One electron on the bare nuclei of C₄H₅FO (SMILES O=C(F)C1CC1)

The 11 nuclei of C₄H₅FO are fixed by this idealized Z-matrix, in bohr and degrees:
O1
C2 O1 2.3
F3 C2 2.55 O1 118
C4 C2 2.8 O1 124 F3 180
C5 C4 2.85 C2 121 O1 35
C6 C5 2.85 C4 60 C2 −110
H7 C4 2.05 C2 113 O1 180
H8 C5 2.05 C4 119 C6 105
H9 C5 2.05 C4 118 C6 −110
H10 C6 2.05 C4 119 C5 −105
H11 C6 2.05 C4 118 C5 110
One nonrelativistic electron in ℝ³ has H = −½Δ − Σ Zᵢ/rᵢ in atomic units. We enclose the deepest levels of this ion, C₄H₅FO⁴⁵⁺.

Bounds are rounded outwards (lower ones down, upper ones up). Percentages come from the printed numbers.

Near a nucleus Z, the other 10 attract by Φ + U₁ + U₂ + …, where the multipole Uₗ has the angular mean square (Mₗrˡ)²/(2l+1), so M₁ is the field. Its 1s level should be near e = −Z²/2 − Φ. Distances are shown rounded, but all sums use them unrounded.
O1: Φ = 6/2.3 + 9/4.16 + 6/4.51 + 2×6/5.73 + 1/6.19 + 2×1/5.34 + 2×1/7.65 ≈ 8.995, so e ≈ −40.995. The fields, 1.1 from C2, 0.52 from F3, 0.30 from C4, 0.18 from C5 and 6 more, combine to M₁ = 2.10; M₂ = 0.602 and M₃ = 0.222.
C2: Φ = 8/2.3 + 9/2.55 + 6/2.8 + 6/4.92 + 6/4.91 + 1/4.07 + 1/5.32 + 1/6.58 + 1/5.31 + 1/6.57 ≈ 12.518, so e ≈ −30.518. The fields, 1.5 from O1, 1.4 from F3, 0.77 from C4, 0.25 from C6 and 6 more, combine to M₁ = 0.307; M₂ = 0.810 and M₃ = 0.485.
F3: Φ = 8/4.16 + 6/2.55 + 6/4.59 + 6/7.07 + 6/7.05 + 1/4.81 + 1/7.65 + 1/8.39 + 1/7.63 + 1/8.37 ≈ 7.992, so e ≈ −48.492. The fields, 0.92 from C2, 0.46 from O1, 0.29 from C4, 0.12 from C6 and 6 more, combine to M₁ = 1.86; M₂ = 0.499 and M₃ = 0.158.
C4: Φ = 8/4.51 + 6/2.8 + 9/4.59 + 2×6/2.85 + 1/2.05 + 2×1/4.24 + 2×1/4.22 ≈ 11.523, so e ≈ −29.523. The fields, 0.77 from C2, 0.74 from C5, 0.74 from C6, 0.43 from F3 and 6 more, combine to M₁ = 1.05; M₂ = 0.471 and M₃ = 0.239.
C5: Φ = 8/5.73 + 6/4.92 + 9/7.07 + 2×6/2.85 + 1/4.19 + 2×1/2.05 + 1/4.18 + 1/4.26 ≈ 9.790, so e ≈ −27.790. The fields, 0.74 from C4, 0.74 from C6, 0.25 from C2, 0.24 from O1 and 6 more, combine to M₁ = 1.62; M₂ = 0.343 and M₃ = 0.190.
C6: Φ = 8/5.73 + 6/4.91 + 9/7.05 + 2×6/2.85 + 2×1/4.18 + 1/4.26 + 2×1/2.05 ≈ 9.794, so e ≈ −27.794. The fields, 0.74 from C4, 0.74 from C5, 0.25 from C2, 0.24 from O1 and 6 more, combine to M₁ = 1.62; M₂ = 0.343 and M₃ = 0.190.

Cutting space into disjoint balls and their exterior, with Neumann conditions, lowers every level. For a nucleus alone in a ball of radius d, the slopes of hydrogen's regular s and p solutions at Zd give floors, in units of Z²: F (d = 1.1) has its first two levels above −0.501×81 and −0.142×81; O (d = 0.7) has its first two levels above −0.503×64 and −0.181×64; C (d = 0.8) has its first two levels above −0.509×36 and −0.193×36; H (d = 0.6) has no level under −2.557. In C2's ball the others attract by at most Σ Z/(distance − 0.8) ≈ 8/1.5 + 9/1.75 + 6/2 + 6/4.12 + 6/4.11 + 1/3.27 + 1/4.52 + 1/5.78 + 1/4.51 + 1/5.77, which rounds up to 17.5. The exterior's potential is harmonic, so it is lowest on some ball's surface. For each ball, here are that attraction, the floors under its first two levels, and the floor under the potential on its surface.
ball | others | first | second | surface
O1 | 11.3 | −43.5 | −22.9 | −22.8
C2 | 17.5 | −35.9 | −24.5 | −25.0
F3 | 11.4 | −52.0 | −23.0 | −19.6
C4 | 15.4 | −33.8 | −22.4 | −22.9
C5, C6 | 12.9 | −31.3 | −19.9 | −20.4
H7 (the worst H) | 13.7 | −16.3 | – | −15.4
So at most 6 levels lie under ρ = −25, set by C2's surface, and the ground energy is at least −52, against −1058 for the united atom.

With that count, Temple's lower bound lies about σ²/(−25 − e) under the energy of a trial function with variance σ². A plain 1s has σ² ≈ M₁²/Z² + 9M₂²/2Z⁴ + 45M₃²/Z⁶. The factor 1 + Σ Uₗ(1/(lZ²) + r/((l+1)Z)), over l ≤ L, cancels those multipoles and gains about 9M₁²/4Z⁴ + 15M₂²/2Z⁶ + 525M₃²/8Z⁸.
O1: σ² ≈ 2.10²/64 + 0.602²/910 + 0.222²/5825 ≈ 0.069, and with every remainder bounded it is at most 0.070, costing 0.070/16.0 = 0.0044. Polarizing gains 0.0024 + 1.0×10⁻⁵ + 1.9×10⁻⁷, and leaves σ² ≤ 0.00063, 6.0×10⁻⁵, 4.7×10⁻⁵ for L = 1, 2, 3.
C2: σ² ≈ 0.307²/36 + 0.810²/288 + 0.485²/1037 ≈ 0.0051, and with every remainder bounded it is at most 0.0054, costing 0.0054/5.52 = 0.00098. Polarizing gains 0.00016 + 0.00011 + 9.2×10⁻⁶, and leaves σ² ≤ 0.0027, 0.00031, 3.4×10⁻⁵ for L = 1, 2, 3.
F3: σ² ≈ 1.86²/81 + 0.499²/1458 + 0.158²/11810 ≈ 0.043, and with every remainder bounded it is at most 0.043, costing 0.043/23.5 = 0.0018. Polarizing gains 0.0012 + 3.5×10⁻⁶ + 3.8×10⁻⁸, and leaves σ² ≤ 0.00024, 1.4×10⁻⁵, 1.1×10⁻⁵ for L = 1, 2, 3.
C4: σ² ≈ 1.05²/36 + 0.471²/288 + 0.239²/1037 ≈ 0.031, and with every remainder bounded it is at most 0.032, costing 0.032/4.52 = 0.0071. Polarizing gains 0.0019 + 3.6×10⁻⁵ + 2.2×10⁻⁶, and leaves σ² ≤ 0.00088, 0.00012, 3.8×10⁻⁵ for L = 1, 2, 3.
C5: σ² ≈ 1.62²/36 + 0.343²/288 + 0.190²/1037 ≈ 0.073, and with every remainder bounded it is at most 0.074, costing 0.074/2.79 = 0.027. Polarizing gains 0.0046 + 1.9×10⁻⁵ + 1.4×10⁻⁶, and leaves σ² ≤ 0.00098, 0.00024, 0.00019 for L = 1, 2, 3.
C6: σ² ≈ 1.62²/36 + 0.343²/288 + 0.190²/1037 ≈ 0.073, and with every remainder bounded it is at most 0.074, costing 0.074/2.79 = 0.027. Polarizing gains 0.0046 + 1.9×10⁻⁵ + 1.4×10⁻⁶, and leaves σ² ≤ 0.00098, 0.00024, 0.00019 for L = 1, 2, 3.

Lehmann's method treats the 6 functions together: if (H−λ)(H−ρ) is negative on the span of m of them, m levels lie between λ and ρ. Terms between sites are bounded by Cauchy–Schwarz. This and Ritz's upper bounds take 0.7 s of interval arithmetic. The table has each level's enclosure without polarization, its widths before rounding as L grows, and the best enclosure.
level | near | L=0 | widths at L=1, 2, 3 | best | width/Φ
1 | F3 | [−48.4944, −48.4924] | 1×10⁻⁵, 5×10⁻⁷, 4×10⁻⁷ | [−48.4936850, −48.4936845] | 6×10⁻⁶%
2 | O1 | [−40.9998, −40.9954] | 4×10⁻⁵, 3×10⁻⁶, 3×10⁻⁶ | [−40.997854, −40.997851] | 3×10⁻⁵%
3 | C2 | [−30.51926, −30.51828] | 0.0005, 6×10⁻⁵, 8×10⁻⁶ | [−30.518574, −30.518565] | 7×10⁻⁵%
4 | C4 | [−29.5297, −29.5225] | 0.0002, 2×10⁻⁵, 8×10⁻⁶ | [−29.524549, −29.524540] | 8×10⁻⁵%
5 | C6 | [−27.821, −27.794] | 0.0004, 0.0001, 0.0001 | [−27.7988, −27.7986] | 0.002%
6 | C5 | [−27.817, −27.789] | 0.0004, 0.0001, 0.0001 | [−27.7944, −27.7942] | 0.002%

Only the rounding of the Z-matrix makes Φ differ within {C5, C6}, which symmetry would make equivalent. The C levels spread over at least 2.72, from C2 up to C5. To more digits C6's e is in [−27.7940127, −27.7940126], so level 5 lies between 0.00458 and 0.00479 below it. The balls' −52 was 7.2% too low.